Making a bootstrap see the offset charge of a loop of three Josephson junctions

Superconducting islands 1 and 2 and the ground, 0, are joined by the junctions 1–0, 1–2 and 2–0. A junction of the default area, 1, has capacitance C and Josephson energy 1, in units of e²/2C. A further capacitance C joins 1–2. H = 4(n − g)ᵀc⁻¹(n − g) + V, where c is the capacitance matrix in units of C, nⱼ = −i ∂/∂φⱼ counts Cooper pairs, with no cut-off, the offset charges are g = (0.1, 0.25), and
  V = −cos φ₁ − cos φ₂ − cos(φ₁ − φ₂).
Bound the ground energy E₀.

Bounds, including those on the charging energy, ε and the shift, are rounded outwards (lower ones down, upper ones up). Gaps and percentages come from the printed numbers.

Here c = [3, −2; −2, 3], so the charging energy at g = 0 is 2.4n₁² + 3.2n₁n₂ + 2.4n₂². With the offsets it is 2.4n₁² + 3.2n₁n₂ + 2.4n₂² − 1.28n₁ − 1.52n₂ + 0.254. With uⱼ = exp(iφⱼ), n − g has the same commutators as n, so squares alone can't prove more than the ground energy at g = 0. But charges are integers, which makes each of these products P nonnegative:
  n₁(n₁ − 1), n₂(n₂ − 1), (n₁ + n₂)(n₁ + n₂ − 1), (n₁ − n₂)(n₁ − n₂ + 1)

Subtracting
  0.4(n₁ + n₂)(n₁ + n₂ − 1)
leaves the charging energy 2n₁² + 2.4n₁n₂ + 2n₂² − 0.88n₁ − 1.12n₂ + 0.254, which is at least 0.0887 for all real n. Its offset can only raise the energy, so E₀ ≥ 0.0887 + min ε, where ε is the local energy of any exp F under 2n₁² + 2.4n₁n₂ + 2n₂² + V. Take
  F = 0.34 cos φ₁ + 0.34 cos φ₂ + 0.42 cos(φ₁ − φ₂)
  ∂₁F = −0.34 sin φ₁ − 0.42 sin(φ₁ − φ₂)
  ∂₂F = −0.34 sin φ₂ + 0.42 sin(φ₁ − φ₂)
  ε = −0.37232 − 0.43424 cos φ₁ − 0.43424 cos φ₂ + 0.1156 cos 2φ₁ + 0.13872 cos(φ₁ + φ₂) − 0.46672 cos(φ₁ − φ₂) + 0.1156 cos 2φ₂ + 0.11424 cos(2φ₁ − φ₂) + 0.11424 cos(φ₁ − 2φ₂) + 0.14112 cos(2φ₁ − 2φ₂)
A sum of squares proves ε ≥ −1.22, so E₀ ≥ −1.1313. On the charge states (−1, 1), (0, 0), (0, 1), (1, −1), (1, 0),
  H = [1.614, −0.5, −0.5, 0, 0; −0.5, 0.254, −0.5, −0.5, −0.5; −0.5, −0.5, 1.134, 0, −0.5; 0, −0.5, 0, 2.094, −0.5; 0, −0.5, −0.5, −0.5, 1.374],
and the vector (0.35, 1, 0.54, 0.28, 0.47) gives E₀ ≤ −0.56.

Level L imposes ⟨O†O⟩ ≥ 0 on products of up to L of V's exponentials, or up to L − 1 and one charge, and ⟨O†PO⟩ ≥ 0 on products of up to L − 1. The duals are checked exactly. The gap is the distance to the best upper bound, relative to the shift E₀(g) − E₀(0) ≈ 0.0748.

L | free moments | lower bound without P | with P | gap | seconds
1 | 20 | −1.161 | −1.143 | 4.8 | 0.03
2 | 98 | −0.88757 | −0.81725 | 0.48 | 0.4
3 | 248 | −0.8590 | −0.7856 | 0.052 | 11

A trial state with all |nⱼ| ≤ 15 gives E₀ ≤ −0.7817. At g = 0, the last bound without P and a similar trial state put E₀(0) in [−0.8590, −0.8565], so the shift lies in [0.0709, 0.0773]. At level 2 the heaviest term with P is about 1.2 O†PO, with P = (n₁ + n₂)(n₁ + n₂ − 1) and O ≈ 1 − 0.1u₁ − 0.1u₂ − 0.1u₂⁻¹ − 0.1u₁⁻¹ − 0.1u₁⁻¹u₂, rounded to tenths and without any smaller terms.

kept at level 2 (selected cases) | lower bound | part of the full gain
no P | −0.88757 | 0%
only ⟨P⟩ ≥ 0 | −0.88451 | 4.4%
only single islands' P | −0.87289 | 20.9%
only P = n₁(n₁ − 1) | −0.88751 | 0.09%
only P = n₂(n₂ − 1) | −0.87432 | 18.8%
only P = (n₁ + n₂)(n₁ + n₂ − 1) | −0.81897 | 97.6%
everything | −0.81725 | 100%

The last optimum without P has ⟨n⟩ = g, and its least ⟨P⟩ is ⟨(n₁ + n₂)(n₁ + n₂ − 1)⟩ = −0.032, which no integer charge allows.

As the first offset varies, with the products P shifted to follow it:

g₁ | E₀, from level 2 and a trial state
0 | [−0.850, −0.807]
0.2 | [−0.793, −0.759]
0.4 | [−0.790, −0.758]
0.6 | [−0.848, −0.807]
0.8 | [−0.875, −0.834]